Moment hierarchy for the transverse-field Ising ferromagnet on a modulated simple cubic lattice, J = (−0.2, −0.3, −1, −1), h = 2

Spins 1/2 with Pauli matrices X, Y, Z sit on an infinite simple cubic lattice with a periodic pattern of couplings. Its 3D cell has four sites (A1, A2, B, C), and B(0,−1,−1) is B shifted by (0,−1,−1) cells. Each cell's twelve bonds form four symmetry classes:
class 1, J₁ = −0.2: A1–B, A1–B(0,−1,−1), A2–B, A2–B(−1,−1,0) (making sheets)
class 2, J₂ = −0.3: A1–C, A1–C(1,1,0), A2–C, A2–C(0,1,1) (making sheets)
class 3, J₃ = −1: A1–A2(1,0,0), A1–A2(0,0,−1) (making chains)
class 4, J₄ = −1: B–C(0,1,0), B–C(1,1,1) (making chains)
H = Σ J ZᵢZⱼ − h Σ Xᵢ counts each bond once, with h = 2. Bound the ground-state energy per site, e.

Bounds and proved ranges are rounded outwards (lower ends down, upper ends up). Gaps and percentages come from the printed numbers.

Let z₁, z₂, z₃, z₄ be the means of ⟨ZZ⟩ over each class and x(A), x(B), x(C) those of ⟨X⟩ over each letter's sites. Then e = −0.2 z₁ − 0.3 z₂ − 0.5 z₃ − 0.5 z₄ − x(A) − 0.5 x(B) − 0.5 x(C). Squares give a first bound. Products are symmetrized, so that anticommuting strings cancel, and a string outside H is bounded by ±1.
Call A1 site 0 and B, B(0,−1,−1), C, C(1,1,0), A2(1,0,0), A2(0,0,−1) sites 1 to 6, with T₁ = Z₀Z₁+Z₀Z₂, T₂ = Z₀Z₃+Z₀Z₄, T₃ = Z₀Z₅+Z₀Z₆ and T₄ = X₀. For V = −1.25 + 0.05 T₁ + 0.07 T₂ + 0.25 T₃ + T₄,
  0 ≤ V² = 1.5625 − 0.125 T₁ − 0.175 T₂ − 0.625 T₃ − 2.5 T₄ + 0.0025 T₁² + 0.007 T₁T₂ + 0.025 T₁T₃ + 0.1 T₁T₄ + 0.0049 T₂² + 0.035 T₂T₃ + 0.14 T₂T₄ + 0.0625 T₃² + 0.5 T₃T₄ + T₄².
On average T₁ = 2z₁, T₂ = 2z₂, T₃ = 2z₃, T₄ = x(A), T₁² ≤ 4, T₁T₂ ≤ 4, T₁T₃ ≤ 4, T₁T₄ = 0, T₂² ≤ 4, T₂T₃ ≤ 4, T₂T₄ = 0, T₃² ≤ 4, T₃T₄ = 0 and T₄² = 1, so −0.25 z₁ − 0.35 z₂ − 1.25 z₃ − 2.5 x(A) ≥ −3.1101.
Call B site 0 and A1, A2, A1(0,1,1), A2(1,1,0), C(0,1,0), C(1,1,1) sites 1 to 6, with T₁ = Z₀Z₁+Z₀Z₂+Z₀Z₃+Z₀Z₄, T₂ = Z₀Z₅+Z₀Z₆ and T₃ = X₀. For V = −1.25 + 0.05 T₁ + 0.28 T₂ + T₃,
  0 ≤ V² = 1.5625 − 0.125 T₁ − 0.7 T₂ − 2.5 T₃ + 0.0025 T₁² + 0.028 T₁T₂ + 0.1 T₁T₃ + 0.0784 T₂² + 0.56 T₂T₃ + T₃².
On average T₁ = 4z₁, T₂ = 2z₄, T₃ = x(B), T₁² ≤ 16, T₁T₂ ≤ 8, T₁T₃ = 0, T₂² ≤ 4, T₂T₃ = 0 and T₃² = 1, so −0.5 z₁ − 1.4 z₄ − 2.5 x(B) ≥ −3.1401.
Call C site 0 and A1, A2, A1(−1,−1,0), A2(0,−1,−1), B(0,−1,0), B(−1,−1,−1) sites 1 to 6, with T₁ = Z₀Z₁+Z₀Z₂+Z₀Z₃+Z₀Z₄, T₂ = Z₀Z₅+Z₀Z₆ and T₃ = X₀. For V = −1.25 + 0.08 T₁ + 0.22 T₂ + T₃,
  0 ≤ V² = 1.5625 − 0.2 T₁ − 0.55 T₂ − 2.5 T₃ + 0.0064 T₁² + 0.0352 T₁T₂ + 0.16 T₁T₃ + 0.0484 T₂² + 0.44 T₂T₃ + T₃².
On average T₁ = 4z₂, T₂ = 2z₄, T₃ = x(C), T₁² ≤ 16, T₁T₂ ≤ 8, T₁T₃ = 0, T₂² ≤ 4, T₂T₃ = 0 and T₃² = 1, so −0.8 z₂ − 1.1 z₄ − 2.5 x(C) ≥ −3.1401.
Multiplying by 0.4, 0.2 and 0.2 and adding gives e ≥ −2.5001.

Any state bounds e from above. These repeat a unit along the given cell vectors, perhaps with commuting or disjoint gates on top, so that interval arithmetic can evaluate them on the infinite lattice.
optimized unit | repeated by | e ≤
four unentangled spins | (1,0,0) (0,1,0) (0,0,1) | −2.1673
four spins with 12 commuting gates exp(−iθSᶻSᶻ), one a bond, in local axes | (1,0,0) (0,1,0) (0,0,1) | −2.1937
one 16-site cluster | (1,2,0) (1,1,2) (1,0,0) | −2.1893
one 16-site cluster joined by two 4-site gates | (2,1,1) (1,1,−1) (0,1,1) | −2.1931

The matrix ⟨P†Q⟩ over any list of operators is positive semidefinite in every state. A ground state averaged over symmetries keeps its energy, so entries can be equated under translations and 16 point operations, and many vanish or coincide by spin symmetries and time reversal. Optimizing over the remaining entries, or moments, is a semidefinite program, whose dual certificate is verified in interval arithmetic. Lists are centred on A1, B and C, with 1 included, and reach is the sum of an operator's sites' distances from the centre, in bonds. For example, with A1, B, C, A2(1,0,0) as sites 0 to 3, the matrix's real part includes
P \ Q | Z₀ | Z₁ | Z₂ | Z₃ | iY₀
Z₀ | 1 | z₁ | z₂ | z₃ | x(A)
Z₁ | z₁ | 1 | ⟨Z₁Z₂⟩ | ⟨Z₁Z₃⟩ | 0
Z₂ | z₂ | ⟨Z₁Z₂⟩ | 1 | ⟨Z₂Z₃⟩ | 0
Z₃ | z₃ | ⟨Z₁Z₃⟩ | ⟨Z₂Z₃⟩ | 1 | 0
iY₀ | x(A) | 0 | 0 | 0 | 1

rung | operators added (how many at each centre) | moments | e ≥ | relative gap to −2.1937 | seconds
1 | X, Y, Z to reach 1 (21+21+21); H's own bond strings to reach 1 (6+6+6) | 67 | −2.2822 | 4.0% | <0.1
2 | X, Y, Z to reach 2 (75+75+75); H's own bond strings to reach 3 (36+36+36) | 386 | −2.2332 | 1.8% | 0.3
3 | other Pauli strings on bonds to reach 1 (48+48+48) | 797 | −2.2154 | 0.99% | 0.8
4 | X, Y, Z to reach 5 (693+693+693) | 3924 | −2.2048 | 0.51% | 61

Starting from rung 3's −2.2154, each group of operators is either dropped or extended by one shell, and the extensions' gains were used to choose rung 4:
operators | e ≥ if dropped | next reach (how many) | moments | e ≥ if extended
X, Y, Z | −2.2555 | 3 (189+189+189) | 1469 | −2.2080
H's own bond strings | −2.2154 | 5 (114+114+114) | 1408 | −2.2154
other Pauli strings on bonds | −2.2332 | 3 (288+288+288) | 2976 | −2.2089
Dropping X, Y, Z costs most, 0.0401 or 185% of that rung's gap. Of the extensions that were run, that of X, Y, Z gains most, 0.0074 or 34% of that rung's gap.

Rung 4 raises the −2.5001 worked out above to −2.2048, with a separate certificate that isn't printed. So −2.2048 ≤ e ≤ −2.1937, which is 0.0264 to 0.0375 below the unentangled state's −2.1673. Quantum Monte Carlo on 864 sites at temperature 1/10 gives an uncertified −2.1979 ± 0.0007. Minimizing and maximizing a mean under rung 3 and e ≤ −2.1937 bounds it too.
symmetry-averaged mean | rung 4, uncertified | best trial state | proved range
z₁ | 0.437 | 0.455 | 0.189 to 0.632
z₂ | 0.463 | 0.481 | 0.216 to 0.653
z₃ | 0.517 | 0.520 | not run
z₄ | 0.515 | 0.518 | not run
x(A) | 0.731 | 0.719 | not run
x(B) | 0.746 | 0.736 | not run
x(C) | 0.717 | 0.705 | 0.530 to 0.889
ZZ on A1–A2 (2 steps) | 0.425 | not run | 0.112 to 0.670
ZZ on A1–B(1,0,0) (2 steps) | 0.427 | not run | 0.180 to 0.629
ZZ on A1–A1(1,0,0) (3 steps) | 0.422 | not run | 0.103 to 0.673
ZZ on A1–A2(0,1,0) (3 steps) | 0.417 | not run | not run
ZZ on A1–B(−1,0,0) (4 steps) | 0.405 | not run | not run

At other values of h, rung 3 and a state with commuting gates, its repeating unit and angles chosen afresh for each row, give these bounds, beside some of the rung's uncertified means:
h | e ≥ | e ≤ | relative gap | x(A) | x(B) | x(C) | ZZ on A1–A2
0.5 | −1.5421 | −1.5418 | 0.019% | 0.17 | 0.18 | 0.16 | 0.97
1 | −1.6717 | −1.6686 | 0.19% | 0.35 | 0.37 | 0.33 | 0.88
1.5 | −1.8945 | −1.8839 | 0.56% | 0.54 | 0.56 | 0.52 | 0.70
2.5 | −2.6319 | −2.6081 | 0.91% | 0.91 | 0.91 | 0.90 | 0.14
3 | −3.1013 | −3.0911 | 0.33% | 0.96 | 0.96 | 0.96 | 0.04
4 | −4.0728 | −4.0692 | 0.088% | 0.98 | 0.98 | 0.98 | 0.01